Sums of squares for a spin-½ chain with XZ, ZX, YY and X terms

Each site n ∈ ℤ has a spin ½, with Pauli matrices Xₙ, Yₙ, Zₙ, and

H = Σₙ [XₙZₙ₊₁ + ZₙXₙ₊₁ + 0.5 YₙYₙ₊₁ + Xₙ].

Bound the ground-state energy per site, e, by writing H as a constant plus squares.

Bounds are rounded outwards (lower ones down, upper ones up). Gaps come from the printed numbers.

Term by term, e ≥ −3.5. Anticommuting terms do better, with a term shared among its translates where that helps: (X₁Z₂ + 0.5Y₂Y₃ + X₂)² = 2.25 and (0.5Z₁X₂ + 0.5Z₂X₃)² = 0.5, so e ≥ −1.5 − √0.5 ≥ −2.208.

A square A†A has a nonnegative mean, and a Pauli string's lies in [−1, 1]. Write ≃ for equality once summed over translates.
A = 2 + 4X₂ + Z₃ − iX₁Y₂ − 2iY₂X₃ + Y₂Y₃ has A†A = 27 + 16X₂ + 8X₁Z₂ + 8X₂Z₃ + 8Y₂Y₃ + 16Z₂X₃ + 4X₁X₃ ≃ 27 + 16X₁ + 16X₁Z₂ + 8Y₁Y₂ + 16Z₁X₂ + 4X₁X₃.
The summand of H is then ≃ 0.0625 A†A − 1.6875 − 0.25 X₁X₃, so e ≥ −1.6875 − 0.25 = −1.9375.

A better choice:
B = 9 + 2Z₁ + 12X₂ − 3iY₃ + 2X₁Z₂ − 9iY₂X₃ + 5iZ₂Y₃ has B†B = 348 + 36Z₁ + 216X₂ − 30Z₂ + 36X₁Z₂ + 48Z₁X₂ + 90X₂Z₃ + 120Y₂Y₃ + 216Z₂X₃ − 36X₁X₂X₃ ≃ 348 + 216X₁ + 6Z₁ + 126X₁Z₂ + 120Y₁Y₂ + 264Z₁X₂ − 36X₁X₂X₃.
C = 9 + 4X₂ − 2Z₂ + 2iY₄ + 3X₁Z₂ + 5X₂Z₃ + Y₂Y₃ + 4iY₃X₄ − 3iZ₃Y₄ has C†C = 165 − 12X₁ + 72X₂ − 36Z₂ + 28Z₃ + 54X₁Z₂ + 90X₂Z₃ + 18Y₂Y₃ + 10Z₂X₃ + 24X₃Z₄ + 40X₂X₃X₄ + 6Y₂X₃Y₄ ≃ 165 + 60X₁ − 8Z₁ + 168X₁Z₂ + 18Y₁Y₂ + 10Z₁X₂ + 40X₁X₂X₃ + 6Y₁X₂Y₃.
The summand of H is then ≃ 0.00367 B†B + 0.0032 C†C − 1.80516 + 0.01528 X₁ + 0.00358 Z₁ − 0.00002 X₁Z₂ + 0.002 Y₁Y₂ − 0.00088 Z₁X₂ + 0.00412 X₁X₂X₃ − 0.0192 Y₁X₂Y₃, so e ≥ −1.85024, after subtracting the sizes of the leftover strings.

A better choice:
D = 7 + X₁ + Z₁ + 2X₂ + 5X₁Z₂ + 5Y₁Y₂ + 6Z₁X₂ has D†D = 141 + 14X₁ + 38Z₁ + 40X₂ + 10Z₂ + 4X₁X₂ + 130X₁Z₂ + 130Y₁Y₂ + 138Z₁X₂ ≃ 141 + 54X₁ + 48Z₁ + 4X₁X₂ + 130X₁Z₂ + 130Y₁Y₂ + 138Z₁X₂.
E = 5 + Z₁ + 7X₂ − iY₃ + X₁Z₂ − 5iY₂X₃ + 2iZ₂Y₃ has E†E = 106 + 10Z₁ + 70X₂ − 4Z₂ + 10X₁Z₂ + 14Z₁X₂ + 20X₂Z₃ + 28Y₂Y₃ + 70Z₂X₃ − 10X₁X₂X₃ ≃ 106 + 70X₁ + 6Z₁ + 30X₁Z₂ + 28Y₁Y₂ + 84Z₁X₂ − 10X₁X₂X₃.
F = 11 + 6X₂ − 4Z₂ + 2iY₄ + 3X₁Z₂ + 4X₂Z₃ + 3iY₃X₄ − 3iZ₃Y₄ has F†F = 220 − 24X₁ + 132X₂ − 88Z₂ + 36Z₃ + 66X₁Z₂ + 88X₂Z₃ + 18X₃Z₄ + 24X₂X₃X₄ ≃ 220 + 108X₁ − 52Z₁ + 172X₁Z₂ + 24X₁X₂X₃.
The summand of H is then ≃ 0.002 D†D + 0.0084 E†E + 0.00281 F†F − 1.7906 + 0.00052 X₁ − 0.00028 Z₁ − 0.008 X₁X₂ + 0.00468 X₁Z₂ + 0.0048 Y₁Y₂ + 0.0184 Z₁X₂ + 0.01656 X₁X₂X₃, so e ≥ −1.84384, after subtracting the sizes of the leftover strings.

Matrix-product states of bond dimension χ give e ≤ −1.794357 (χ = 2) and −1.794427 (χ = 4 to 32). From its unrounded means, the best has ⟨D†D⟩ = 2.1, ⟨E†E⟩ = 1.2 and ⟨F†F⟩ = 1.97. With their weights these contribute 0.0042 + 0.0101 + 0.0055 = 0.0198 to its excess of about 0.0494 over −1.84384, and the leftover strings the rest. The best product state found has −1.760173, which puts the correlation energy at about 0.034254. Gaps to −1.794427 below are fractions of that.

A semidefinite program finds the best squares built from all strings, of limited length, in a window of sites, with leftover terms of H bounded by their size:

most factors | most sites spanned | window | strings | e ≥ | gap | time
1 | 1 | 4 | 13 | −2.50001 | 21× | 0.01 s
1 | 1 | 12 | 37 | −2.50001 | 21× | 0.02 s
2 | 2 | 4 | 40 | −1.7988 | 13% | 0.02 s
2 | 2 | 10 | 112 | −1.794497 | 0.20% | 0.3 s
2 | 3 | 6 | 100 | −1.79487 | 1.3% | 0.2 s
3 | 3 | 4 | 112 | −1.7988 | 13% | 0.1 s
3 | 3 | 6 | 208 | −1.79487 | 1.3% | 2 s
2 | 3 | 10 | 184 | −1.794438 | 0.032% | 2 s

So −1.794438 ≤ e ≤ −1.794427. The lower bound comes from the row (2, 3, 10), by a separate certificate that is not printed. The row (2, 2, 10) falls from −1.794497 to −1.79501 when the squares may not use Yₙ anywhere, −1.79466 without ZₙZₙ₊₁, −1.79464 without Zₙ, −1.79461 without Xₙ, −1.79457 without XₙXₙ₊₁, −1.794527 without ZₙYₙ₊₁, −1.794527 without YₙZₙ₊₁ and −1.794513 without the identity. Other strings, which it uses no more than these, were not tested.

uncertified mean | best row's optimum | trial state
XₙZₙ₊₁ | −0.545 | −0.545
ZₙXₙ₊₁ | −0.545 | −0.545
YₙYₙ₊₁ | 0.142 | 0.142
Xₙ | −0.776 | −0.776
Zₙ | 0.591 | 0.591
XₙXₙ₊₁ | 0.557 | 0.557
XₙXₙ₊₁Xₙ₊₂ | −0.409 | −0.409